Stability against breakup of charges (−2, +3, +2, −2, −1) of masses (10, 5, 5, 2, 1) in a plane

Five point charges move in a continuous plane, with H = Σ pᵢ²/2mᵢ + Σᵢ<ⱼ qᵢqⱼ/rᵢⱼ and ħ = 1. Particles 1 to 5 have charges −2, +3, +2, −2, −1 and masses 10, 5, 5, 2, 1. E is the bottom of the spectrum, at zero total momentum. Labels such as 12 name groups of particles. Is there a bound state, and by how much?

All bounds are rounded outwards (lower ones down, upper ones up), with T rounded up. Percentages come from the printed numbers and, except the first trial function's, are rounded down.

By the HVZ theorem the continuum starts at the lowest breakup into two fragments. A trial energy proves binding only against lower bounds on those. A fragment with no attraction counts as 0, and a pair with attraction −g/r and ν = 1/mᵢ + 1/mⱼ has −2g²/ν. Triples are bounded below by a verified local energy (Barta) or by their pairs, and quadruples by a splitting into triples. Upper bounds come from Gaussians or from their own breakups. Rounded outwards:
12: g = 6, ν = 0.3, energy −240
13: g = 4, ν = 0.3, energy [−106.667, −106.666]
24: g = 6, ν = 0.7, energy [−102.858, −102.857]
25: g = 3, ν = 1.2, energy −15
34: g = 4, ν = 0.7, energy [−45.715, −45.714]
35: g = 2, ν = 1.2, energy [−6.667, −6.666]
123: [−240.392, −240.000], not shown to be below its pair 12
124: [−260.032, −258.669], at least 7.7% below its pair 12
125: [−242.704, −241.928], at least 0.80% below its pair 12
134: [−106.938, −106.666], not shown to be below its pair 13
135: [−106.896, −106.666], not shown to be below its pair 13
234: [−103.039, −102.857], not shown to be below its pair 24
235: [−15.027, −15.000], not shown to be below its pair 25
245: [−105.334, −104.941], at least 2.0% below its pair 24
345: [−45.823, −45.714], not shown to be below its pair 34
1234: [−318.488, −290.912]
1235: [−249.226, −246.666]
1245: [−260.976, −258.669]
1345: [−107.079, −106.666]
2345: [−110.751, −109.523]

The breakups are:
fragments | their charges | energy
1234 + 5 | +1, −1 | [−318.488, −290.912]
125 + 34 | 0, 0 | [−288.419, −287.642]
345 + 12 | −1, +1 | [−285.823, −285.714]
124 + 35 | −1, +1 | [−266.699, −265.335]
1245 + 3 | −2, +2 | [−260.976, −258.669]
1235 + 4 | +2, −2 | [−249.226, −246.666]
123 + 45 | +3, −3 | [−240.392, −240.000]
245 + 13 | 0, 0 | [−212.001, −211.607]
135 + 24 | −1, +1 | [−209.754, −209.523]
134 + 25 | −2, +2 | [−121.938, −121.666]
2345 + 1 | +2, −2 | [−110.751, −109.523]
1345 + 2 | −3, +3 | [−107.079, −106.666]
234 + 15 | +3, −3 | [−103.039, −102.857]
235 + 14 | +4, −4 | [−15.027, −15.000]
145 + 23 | −5, +5 | 0
The lowest is 1234 + 5. If the lowest breakup has oppositely charged fragments, their 1/r tail binds them. So it's enough to get below the breakups whose fragments aren't oppositely charged, which lie at or above −288.419 (125 + 34). The fragments 1234 + 5 already do, so the system is bound whatever a trial function gives.

A first trial function is exp(−Σ aᵢⱼrᵢⱼ²), with a₁₂ = 630, a₁₃ = 1.9, a₂₄ = 0.78, a₂₅ = 1.0, a₃₄ = 51, a₃₅ = 0.13 and the rest zero. Its kinetic energy is Σaν ≈ (630 × 0.3 + 1.9 × 0.3 + 0.78 × 0.7 + 1.0 × 1.2 + 51 × 0.7 + 0.13 × 1.2) ≈ 227.2. Each ⟨1/r⟩ is √(2π/Ω), where Ω is the pair's resistance in a network of conductances aᵢⱼ: Ω₁₂ = 0.001586, Ω₁₃ = 0.3594, Ω₁₄ = 0.3680, Ω₁₅ = 0.8911, Ω₂₃ = 0.3600, Ω₂₄ = 0.3686, Ω₂₅ = 0.8897, Ω₃₄ = 0.01939, Ω₃₅ = 1.167, Ω₄₅ = 1.177. The potential energy is −6 × 62.94 − 4 × 4.181 + 4 × 4.132 + 2 × 2.655 + 6 × 4.178 − 6 × 4.129 − 3 × 2.657 − 4 × 18.00 − 2 × 2.320 + 2 × 2.310 ≈ −452.2. The total, about −225.0, is 29% short of −318.488.

Sums of such Gaussians, with every aᵢⱼ locally optimized as a random search adds terms, under a growing cap on their widths, give in ball arithmetic the upper bounds U. Margins are relative, and rounded down.
Gaussians | U | margin below −318.488 | below −290.912 (no proof) | seconds
1 | −225.8 | −29.2% | −22.4% | 0.1
4 | −280.6 | −11.9% | −3.55% | 0.4
12 | −286.7 | −9.99% | −1.45% | 1.2
35 | −287.509 | −9.73% | −1.17% | 2.5
100 | −292.860 | −8.05% | 0.669% | 6.3
300 | −293.235 | −7.93% | 0.798% | 28

The system is bound, as argued above. But U doesn't get below −318.488, so no least binding energy is proved. A separate splitting of H into triples gives E ≥ −331.40, so the binding energy is at most 40.5.

In the last trial state (⟨1/r⟩ is rounded so as to raise the energy, and ⟨r⟩ is uncertified):
pairs | qᵢqⱼ | ⟨1/r⟩ | ⟨r⟩ | ⟨r⟩ of the pair alone
12 | −6 | 76.369 | 0.0270 | 0.0250
13 | −4 | 15.801 | 0.128 | 0.0375
14 | +4 | 15.188 | 0.122 | –
15 | +2 | 4.1702 | 0.464 | –
23 | +6 | 12.386 | 0.131 | –
24 | −6 | 17.848 | 0.120 | 0.0583
25 | −3 | 4.2334 | 0.464 | 0.200
34 | −4 | 21.976 | 0.0899 | 0.0875
35 | −2 | 4.2123 | 0.470 | 0.300
45 | +2 | 3.8354 | 0.476 | –
Its potential energy is thus V ≤ −586.45, and its kinetic energy is found to be T ≤ 768.97/m₁ + 765.37/m₂ + 86.138/m₃ + 86.982/m₄ + 2.5485/m₅. For other masses the same state, best dilated, gives E ≤ −V²/(4T). That proves binding if it's below each breakup whose fragments don't have opposite charges, since a 1/r tail binds any that do. For a fragment of three or more, lighter particles keep the lower bound, and ones f times as heavy at worst multiply it by f. For example:
change | T | E ≤ | those breakups ≥ | verdict
m₁ × 0.8 | 312.47 | −275.16 | −288.42 (125 + 34) | undecided
m₁ × 1.25 | 277.86 | −309.43 | −349.10 (125 + 34) | undecided
m₂ × 0.8 | 331.51 | −259.36 | −288.42 (125 + 34) | undecided
m₂ × 1.25 | 262.63 | −327.38 | −349.10 (125 + 34) | undecided
m₃ × 0.8 | 297.55 | −288.96 | −285.38 (125 + 34) | bound
m₃ × 1.25 | 289.80 | −296.69 | −291.19 (125 + 34) | bound
m₄ × 0.8 | 304.12 | −282.72 | −281.50 (125 + 34) | bound
m₄ × 1.25 | 284.54 | −302.17 | −296.04 (125 + 34) | bound